Temple's bound by hand for the lowest S level of charges −3, −1, +13 with masses 3, 2, ∞

Particles 1, 2 and 3 have charges −3, −1, +13 and masses 3, 2, ∞, and move in continuous space. With ħ = 1,
H = p₁²/6 + p₂²/4 − 39/r₁ − 13/r₂ + 3/r₁₂,
where r₁ and r₂ are measured from particle 3.
The S sector has L = 0 and even parity. Its continuum starts at E∞ = −2281.5, the 1s energy of the pair (1, 3). Enclose its lowest level E₁ with a single exponential, relative to the binding energy B = E∞ − E₁.

Bounds are rounded outwards (lower ones down, upper ones up). Gaps and the final percentages come from the printed numbers.

The next level. Removing the positive term 3/r₁₂ lowers the first levels to −2450.5 (1s1s), −2323.75 (1s2s) and −2300.27… (1s3s). On 1s1s and 1s2s, r₁₂ has the matrix D ≈ [0.05950, −0.02112; −0.02112, 0.2312], and by Cauchy–Schwarz 1/r₁₂ is at least the operator that is D⁻¹ on them and 0 elsewhere (Bazley's projection). Adding 3D⁻¹ to their energies gives [−2398.39, 4.76; 4.76, −2310.34], with eigenvalues −2398.65 and −2310.08. 1s3s and the higher states stay put, so, rounding down, E₂ ≥ −2310.1. With no level in between, (H − E₁)(H + 2310.1) ≥ 0, which is Temple's E₁ ≥ ⟨H⟩ − σ²/(−2310.1 − ⟨H⟩) for a state with ⟨H⟩ < −2310.1 and variance σ².

An uncorrelated function. Take φ = exp(−117r₁ − 21.5r₂), with θᵢ the angle at particle i:
Hφ/φ ≈ −2397.06 − 2.25/r₂ + 3/r₁₂.
Here ⟨1/r₂⟩ = 21.5 and ⟨1/r₁₂⟩ ≈ 20.54, so ⟨H⟩ ≈ −2397.06 − 48.38 + 61.62 = −2383.82, which rounds up to −2383.8. Also ⟨1/r₁₂²⟩ ≈ 789.2, ⟨1/r₂²⟩ = 924.5 and ⟨1/(r₂r₁₂)⟩ ≈ 720.4. The covariances of 1/r₂ and 1/r₁₂ are
[462, 279; 279, 367].
Weighted by the coefficients in Hφ/φ, the diagonal gives 2339 + 3303 and the cross terms −3767, so σ² ≈ 1880. Subtracting 1880/73.7 gives −2409.4 ≤ E₁ ≤ −2383.8.

A correlated function. Take φ = exp(−117r₁ − 23r₂ + r₁₂):
Hφ/φ = −14485/6 − 1.5/r₂ + 13/(6r₁₂) + 39 cos θ₁ + 11.5 cos θ₂.
Here ⟨1/r₂⟩ ≈ 22.05, ⟨1/r₁₂⟩ ≈ 20.94, ⟨cos θ₁⟩ ≈ 0.1875 and ⟨cos θ₂⟩ ≈ 0.9538, so ⟨H⟩ ≈ −2414.167 − 33.075 + 45.370 + 7.313 + 10.969 = −2383.59, which rounds up to −2383.5. The covariances of 1/r₂, 1/r₁₂, cos θ₁ and cos θ₂ are
[489, 288, 2.46, −1.56; 288, 378, −0.260, −1.32; 2.46, −0.260, 0.324, −0.0113; −1.56, −1.32, −0.0113, 0.0169].
Weighted by the coefficients in Hφ/φ, the diagonal gives 1100.3 + 1774.5 + 492.8 + 2.2 and the cross terms −2225.9, so σ² ≈ 1140. Subtracting 1140/73.4 gives −2399.1 ≤ E₁ ≤ −2383.5.

For scale, a separate calculation with 111 Hylleraas terms gives −2384.1779 ≤ E₁ ≤ −2384.1718, whose upper end gives B ≈ 103. These are several choices of exp(−αr₁ − βr₂ + γr₁₂), some tuned on a coarse grid:
choice | α, β, γ | E₁ ≤ | σ² | E₁ ≥ | gap/B
hydrogenic | 117, 26, 0 | −2377.1 | 4547 | −2445.0 | 0.66
tuned for ⟨H⟩ at γ = 0 | 117, 20.5, 0 | −2383.9 | 1950 | −2410.4 | 0.26
tuned for Temple at γ = 0 | 117, 21.5, 0 | −2383.8 | 1880 | −2409.4 | 0.25
tuned for ⟨H⟩ | 117, 21, 0.45 | −2384.0 | 1460 | −2403.8 | 0.19
tuned for Temple | 117, 23, 1 | −2383.5 | 1140 | −2399.1 | 0.15
exact cusps | 117, 26, 3.6 | −2381.6 | 6200 | −2468.4 | 0.84

One more term, ψ = (1 + t f) exp(−117r₁ − 23r₂ + r₁₂), with t chosen for the lower bound:
f | t | E₁ ≤ | σ² | E₁ ≥ | gap/B
r₁₂² | −3.1 | −2383.2 | 1020 | −2397.2 | 0.14
r₁r₂ cos θ₃ | 8 | −2383.64 | 925 | −2396.3 | 0.12
r₂² | 28 | −2382.7 | 1004 | −2396.6 | 0.13
The table leaves out f = r₁₂, (r₁ − r₂)², r₁r₂, r₁, r₂ and (r₁₂ − r₂), each of which removes under 3% of the lower bound's error. For f = r₁r₂ cos θ₃, in Lehmann's form, E₁ ≥ −2310.1 + ‖(H + 2310.1)ψ‖²/⟨ψ|H + 2310.1|ψ⟩ ≈ −2310.1 − (6540 − 51.58t + 3.222t²)/(73.49 + 0.01420t − 0.001050t²), which at t = 8 is at least −2396.3.

Measured from −2384.1718, that function's upper bound is 0.52% of B higher and its lower bound 12% lower, against 64% without repulsion. Bazley's small matrix itself gives E₁ ≥ −2398.7, which is 14% lower.